Frustrating spins 1/2 on an 11-site fragment of the face-centred cubic lattice

All 11 sites have spin s = 1/2. H = Σ J Sᵢ·Sⱼ over 20 bonds:
J = 1 on 1–5, 1–6, 2–5, 3–7, 4–6, 4–7, 5–8, 5–10, 6–8, 6–9, 6–10, 6–11, 7–9, 7–11
J = x on 5–6, 6–7, 8–9, 8–10, 9–11, 10–11
As x rises from 0, bound the first point x* at which the ground state's total spin changes.

Bounds are rounded outwards (lower ones down, upper ones up), and the intercepts and slopes of the states' lines are rounded up. Percentages come from the printed bounds.

Write H = A + xB. For x ≤ 0, Lieb–Mattis applies to the sublattices {1,2,3,4,8,9,10,11} and {5,6,7}, of spins 8×1/2 = 4 and 3×1/2 = 3/2, so S = 5/2. Let E be the lowest energy with S = 5/2, and F that of the other 5 sectors. Certified diagonalization (<0.1 s) gives, at x = 0:
S | multiplets | energy ≥ | slope ⟨B⟩ ≤
1/2 | 132 | −4.254 | 0.708
3/2 | 165 | −4.633 | 1.111
5/2 | 110 | −4.921 | 1.336
7/2 | 44 | −2.677 | 1.373
9/2 | 10 | −0.179 | 1.057
11/2 | 1 | 3.499 | 1.501

Split B into solvable pieces, with S(…) summing spins:
  S(8,11)·S(9,10) ≥ −1×(1 + 1) = −2
  S₆·S(5,7) ≥ −(1/2)×(1 + 1) = −1
So B ≥ −2 − 1 = −3. By Weyl, F ≥ −4.633 − 3x while E's state at x = 0 gives E ≤ −4.92 + 1.336x, so x* ≥ 0.287/4.336 ≥ 0.0661.

E and F are concave, so they lie above their chords and below their states' lines ⟨A⟩ + x⟨B⟩. The spin holds while one of E's lines is under F's chords, and has changed once one of F's lines is under E's chords. A coarse scan first finds the spin changed at x = 1, so start there.
x = 1: E ≥ −3.698 with line −4.677 + 0.981x, and F ≥ −4.806 (S = 1/2) with line −2.94 − 1.865x.
  −4.92 + 1.336x minus F's chord is −0.287 at 0 and 1.222 at 1, so x* ≥ 1×0.287/1.509 ≥ 0.19.
  −2.94 − 1.865x minus E's chord is 1.981 at 0 and −1.107 at 1, so x* ≤ 1×1.981/3.088 ≤ 0.65.
x = 0.5: E ≥ −4.273 with line −4.895 + 1.247x, and F ≥ −4.218 (S = 3/2) with line −3.891 − 0.652x.
  [0, 0.5] is safe: at worst, at 0.5, −4.271 < −4.218.
  −4.895 + 1.247x minus F's chord is −0.0535 at 0.5 and 1.158 at 1, so x* ≥ 0.5 + 0.5×0.0535/1.2115 ≥ 0.5220.
  −3.891 − 0.652x minus E's chord is 0.056 at 0.5 and −0.845 at 1, so x* ≤ 0.5 + 0.5×0.056/0.901 ≤ 0.5311.
x = 0.535: E ≥ −4.2286 with line −4.8906 + 1.2376x, and F ≥ −4.241 (S = 3/2) with line −3.8889 − 0.6579x.
  −4.8906 + 1.2376x minus F's chord is −0.0538 at 0.5 and 0.012516 at 0.535, so x* ≥ 0.5 + 0.035×0.0538/0.066316 ≥ 0.5283.
  −3.8889 − 0.6579x minus E's chord is 0.05515 at 0.5 and −0.0122765 at 0.535, so x* ≤ 0.5 + 0.035×0.05515/0.0674265 ≤ 0.5287.

So 0.5283 ≤ x* ≤ 0.5287. The width is 0.076% of the lower end, and Weyl's bound reached 13% of that end. To first order in x, S = 1/2 would cross at (−4.254 + 4.921)/(1.336 − 0.708) ≈ 1.06. Classical spins start to cant near 0.500. Further diagonalization finds a ground state with S = 3/2 at x = 0.53; S = 1/2 at x = 1, 1.5 and 2; S = 3/2 at x = 3, 5 and 10.